From DQ towards DQG, one inequality at a time: triplet AsCl at 4.3 Å, (12e, 8o)

The bond is stretched from 2.16 to 4.3 Å. H is the Coulomb Hamiltonian of 12 electrons in the 8 natural orbitals of a ³A₂ CASSCF/cc-pVDZ solution, with 19 inner orbitals (10 a₁, 1 a₂, 4 b₁, 4 b₂) kept full. This finite model is defined by its integrals in double precision, and its lower bounds say nothing about the continuum.

Orbitals (C2v labels; main atomic weights):
1 (b₁), 2 (b₂): Cl 3pπ
3 (a₁): mainly s (σ); Cl 3s 85%, As 4s 15%
4 (a₁): mainly s (σ); As 4s 84%, Cl 3s 15%
5 (a₁): σ; Cl 3p 52%, As 4p 48%
6 (b₁), 7 (b₂): As 4pπ
8 (a₁): σ*; As 4p 52%, Cl 3p 48%

The determinant Φ with occupations |22222110⟩ and unpaired spins up lies at −2693.4719 hartree. E is H's lowest triplet eigenvalue, in millihartree (mEh) from there, and −E will be called the correlation energy. Starting from the DQ lower bound, how much does each short violated inequality of type G buy?

Energy bounds are rounded outwards (lower ones down, upper ones up). The gaps and percentages that follow come from the printed numbers.

⟨H⟩ is linear in the one- and two-electron density matrices (the moments), so its minimum under conditions that every state obeys is a lower bound, here certified in interval arithmetic. The minimizing moments are called the optimum. With annihilators a, occupations n = a†a and their total N, ⟨B†B⟩ ≥ 0 for any linear combination B of monomials aa (D), a†a† (Q) or a†a (G). With S_z = S = 1, the sum rules are ⟨X(N↑ − 7)⟩ = ⟨X(N↓ − 5)⟩ = ⟨XS₊⟩ = 0 for X = 1 or a†a.

Full CI (96 ³A₂ functions) gives a state Ψ with the leading weights |22222110⟩ 0.398, |22221111⟩ 0.320, |22220112⟩ 0.282 and occupations 2.000, 2.000, 2.000, 2.000, 1.116, 1.000, 1.000, 0.885. With such a weight, Φ may lie well above the Hartree–Fock determinant, which would make relative gaps look smaller. Ψ proves E ≤ −162.0715 and is numerically exact, so a lower bound's gap to that is its own slack. DQ gives E ≥ −222.6, a gap of 37% of the correlation energy, and DQG gives E ≥ −162.0778 (0.0039%, in 1.3 s). Each step below finds a few monomials that expose a violation in the last optimum, imposes the condition on all their combinations (a small block of its matrix), and minimizes again. Progress is given as a share of the way from DQ to DQG. Moments are uncertified, and those of the DQ optimum include the occupations 1.503, 1.503, 1.999, 1.996, 1.303, 1.246, 1.246, 1.205.

Step 1. The optimum violates G on orbitals 2 [Cl 3pπ] and 6 [As 4pπ]. For B = a†₆↑a₂↓, B†B = n₂↓(1−n₆↑) = n₂↓ − n₂↓n₆↑ has the mean 0.080 in Ψ, but −0.221 in that optimum. Then E ≥ −222.5, up by 0.1, and 0.2% of the way.

Step 2. The optimum violates G on orbitals 1, 2 [Cl 3pπ] and 6, 7 [As 4pπ]. Take B₁ = a†₆↑a₁↓ and B₂ = a†₇↑a₂↓.
rounded mean of | Ψ | after step 1
B₁†B₁ = n₁↓(1−n₆↑) = n₁↓ − n₁↓n₆↑ | 0.080 | 0.142
B₂†B₂ = n₂↓(1−n₇↑) = n₂↓ − n₂↓n₇↑ | 0.080 | 0.006
B₁†B₂ = a†₁↓a₆↑a†₇↑a₂↓ = −a†₁↓a†₇↑a₆↑a₂↓ | 0.000 | 0.316
In the last column the cross term's size exceeds the Cauchy–Schwarz limit √(0.142×0.006) = 0.029. For B = B₁ − B₂, ⟨B†B⟩ = 0.142 + 0.006 − 2×0.316 = −0.484, against 0.160 in Ψ. Then E ≥ −222.4, up by 0.1, and 0.3% of the way.

Step 3. The optimum violates G on orbitals 1 [Cl 3pπ] and 7 [As 4pπ]. For B = a†₇↑a₁↓, B†B = n₁↓(1−n₇↑) = n₁↓ − n₁↓n₇↑ has the mean 0.080 in Ψ, but −0.140 in that optimum. Then E ≥ −222.3, up by 0.1, and 0.5% of the way.

Step 4. The optimum violates G on orbitals 1, 2 [Cl 3pπ] and 6, 7 [As 4pπ]. Take B₁ = a†₇↑a₁↓ and B₂ = a†₆↑a₂↓.
rounded mean of | Ψ | after step 3
B₁†B₁ = n₁↓(1−n₇↑) = n₁↓ − n₁↓n₇↑ | 0.080 | 0.000
B₂†B₂ = n₂↓(1−n₆↑) = n₂↓ − n₂↓n₆↑ | 0.080 | 0.000
B₁†B₂ = a†₁↓a₇↑a†₆↑a₂↓ = −a†₁↓a†₆↑a₇↑a₂↓ | 0.000 | 0.240
In the last column B₁ has a mean square of about zero, which by Cauchy–Schwarz leaves no room for such a cross term. For B = B₁ − B₂, ⟨B†B⟩ = 0.000 + 0.000 − 2×0.240 = −0.480, against 0.160 in Ψ. Then E ≥ −222.2, up by 0.1, and 0.7% of the way.

Step 5. The optimum violates G on orbitals 1 [Cl 3pπ], 5 [σ], 7 [As 4pπ] and 8 [σ*]. Take B₁ = n₁↓, B₂ = n₇↓ and B₃ = a†₅↓a₈↓.
rounded mean of | Ψ | after step 4
B₁†B₁ = n₁↓ | 1.000 | 0.508
B₂†B₂ = n₇↓ | 0.080 | 0.492
B₃†B₃ = (1−n₅↓)n₈↓ = n₈↓ − n₅↓n₈↓ | 0.362 | 0.465
B₁†B₂ = n₁↓n₇↓ | 0.080 | 0.492
B₁†B₃ = n₁↓a†₅↓a₈↓ | −0.329 | 0.252
B₂†B₃ = n₇↓a†₅↓a₈↓ | 0.000 | −0.244
For B = B₁ − B₂ − B₃, the last column gives ⟨B†B⟩ = 0.508 + 0.492 + 0.465 − 2×0.492 − 2×0.252 − 2×0.244 = −0.511, against 1.940 in Ψ. Then E ≥ −222.0, up by 0.2, and 1.0% of the way.

Step 6. The optimum violates G on orbitals 5 [σ], 6 [As 4pπ] and 8 [σ*]. Take B₁ = a†₆↓a₅↓, B₂ = a†₆↑a₈↑ and B₃ = a†₆↓a₈↓.
rounded mean of | Ψ | after step 5
B₁†B₁ = n₅↓(1−n₆↓) = n₅↓ − n₅↓n₆↓ | 0.478 | 0.273
B₂†B₂ = (1−n₆↑)n₈↑ = n₈↑ − n₆↑n₈↑ | 0.080 | 0.247
B₃†B₃ = (1−n₆↓)n₈↓ = n₈↓ − n₆↓n₈↓ | 0.362 | 0.222
B₁†B₂ = a†₅↓a₆↓a†₆↑a₈↑ = a†₅↓a†₆↑a₈↑a₆↓ | −0.178 | −0.126
B₁†B₃ = (1 − n₆↓)a†₅↓a₈↓ | −0.329 | 0.259
B₂†B₃ = a†₈↑a₆↑a†₆↓a₈↓ = −a†₆↓a†₈↑a₈↓a₆↑ | 0.080 | 0.123
For B = B₁ + B₂ − B₃, the last column gives ⟨B†B⟩ = 0.273 + 0.247 + 0.222 − 2×0.126 − 2×0.259 − 2×0.123 = −0.274, against 1.062 in Ψ. Then E ≥ −222.0, with no visible gain.

Step 7. The optimum violates G on orbitals 5 [σ], 7 [As 4pπ] and 8 [σ*]. Take B₁ = a†₈↓a₇↓ and B₂ = a†₅↓a₇↓.
rounded mean of | Ψ | after step 6
B₁†B₁ = n₇↓(1−n₈↓) = n₇↓ − n₇↓n₈↓ | 0.080 | 0.201
B₂†B₂ = (1−n₅↓)n₇↓ = n₇↓ − n₅↓n₇↓ | 0.080 | 0.187
B₁†B₂ = −n₇↓a†₅↓a₈↓ | 0.000 | 0.294
In the last column the cross term's size exceeds the Cauchy–Schwarz limit √(0.201×0.187) = 0.194. For B = B₁ − B₂, ⟨B†B⟩ = 0.201 + 0.187 − 2×0.294 = −0.200, against 0.160 in Ψ. Then E ≥ −221.9, up by 0.1, and 1.2% of the way.

Step 8. The optimum violates G on orbitals 5 [σ], 7 [As 4pπ] and 8 [σ*]. Take B₁ = a†₈↑a₇↑, B₂ = a†₈↓a₇↓ and B₃ = a†₅↓a₇↓.
rounded mean of | Ψ | after step 7
B₁†B₁ = n₇↑(1−n₈↑) = n₇↑ − n₇↑n₈↑ | 0.478 | 0.267
B₂†B₂ = n₇↓(1−n₈↓) = n₇↓ − n₇↓n₈↓ | 0.080 | 0.251
B₃†B₃ = (1−n₅↓)n₇↓ = n₇↓ − n₅↓n₇↓ | 0.080 | 0.238
B₁†B₂ = a†₇↑a₈↑a†₈↓a₇↓ = −a†₇↑a†₈↓a₈↑a₇↓ | 0.080 | 0.233
B₁†B₃ = a†₇↑a₈↑a†₅↓a₇↓ = a†₅↓a†₇↑a₈↑a₇↓ | −0.178 | −0.221
B₂†B₃ = −n₇↓a†₅↓a₈↓ | 0.000 | 0.244
For B = B₁ − B₂ + B₃, the last column gives ⟨B†B⟩ = 0.267 + 0.251 + 0.238 − 2×0.233 − 2×0.221 − 2×0.244 = −0.640, against 0.122 in Ψ. Then E ≥ −221.7, up by 0.2, and 1.5% of the way.

Step 9. The optimum violates G on orbitals 1, 2 [Cl 3pπ] and 6, 7 [As 4pπ]. Take B₁ = a†₂↓a₇↓ and B₂ = a†₁↓a₆↓.
rounded mean of | Ψ | after step 8
B₁†B₁ = (1−n₂↓)n₇↓ = n₇↓ − n₂↓n₇↓ | 0.000 | 0.149
B₂†B₂ = (1−n₁↓)n₆↓ = n₆↓ − n₁↓n₆↓ | 0.000 | 0.055
B₁†B₂ = a†₇↓a₂↓a†₁↓a₆↓ = −a†₁↓a†₇↓a₆↓a₂↓ | 0.000 | 0.204
In the last column the cross term's size exceeds the Cauchy–Schwarz limit √(0.149×0.055) = 0.091. For B = B₁ − B₂, ⟨B†B⟩ = 0.149 + 0.055 − 2×0.204 = −0.204, against 0.000 in Ψ. Then E ≥ −221.7, with no visible gain.

Step 10. The optimum violates G on orbitals 2 [Cl 3pπ], 5 [σ], 6 [As 4pπ] and 8 [σ*]. Take B₁ = n₆↑, B₂ = n₂↓ and B₃ = a†₅↓a₈↓.
rounded mean of | Ψ | after step 9
B₁†B₁ = n₆↑ | 0.920 | 0.672
B₂†B₂ = n₂↓ | 1.000 | 0.507
B₃†B₃ = (1−n₅↓)n₈↓ = n₈↓ − n₅↓n₈↓ | 0.362 | 0.262
B₁†B₂ = n₂↓n₆↑ | 0.920 | 0.507
B₁†B₃ = n₆↑a†₅↓a₈↓ | −0.329 | −0.158
B₂†B₃ = n₂↓a†₅↓a₈↓ | −0.329 | 0.221
For B = B₁ − B₂ + B₃, the last column gives ⟨B†B⟩ = 0.672 + 0.507 + 0.262 − 2×0.507 − 2×0.158 − 2×0.221 = −0.331, against 0.442 in Ψ. Then E ≥ −221.5, up by 0.2, and 1.8% of the way.

Some later steps, taken in the same way:
step | type | the block's lowest eigenvalue | E ≥ | of the way | gap over −E
15 | G | −0.093 | −218.8 | 6.3% | 35%
20 | G | −0.10 | −218.2 | 7.3% | 35%
30 | G | −0.058 | −215.5 | 12% | 33%
40 | G | −0.024 | −211.6 | 18% | 31%

At step 10, withdrawing the block of step 1, 2, 3, 4, 5, 6, 7, 8, 9 or 10 would cost under 0.1, 0.2, under 0.1, 0.1, 0.3, 0.5, under 0.1, 0.4, 0.1 or 0.2 mEh. After step 40, the whole matrix still has an eigenvalue of −0.72 in G.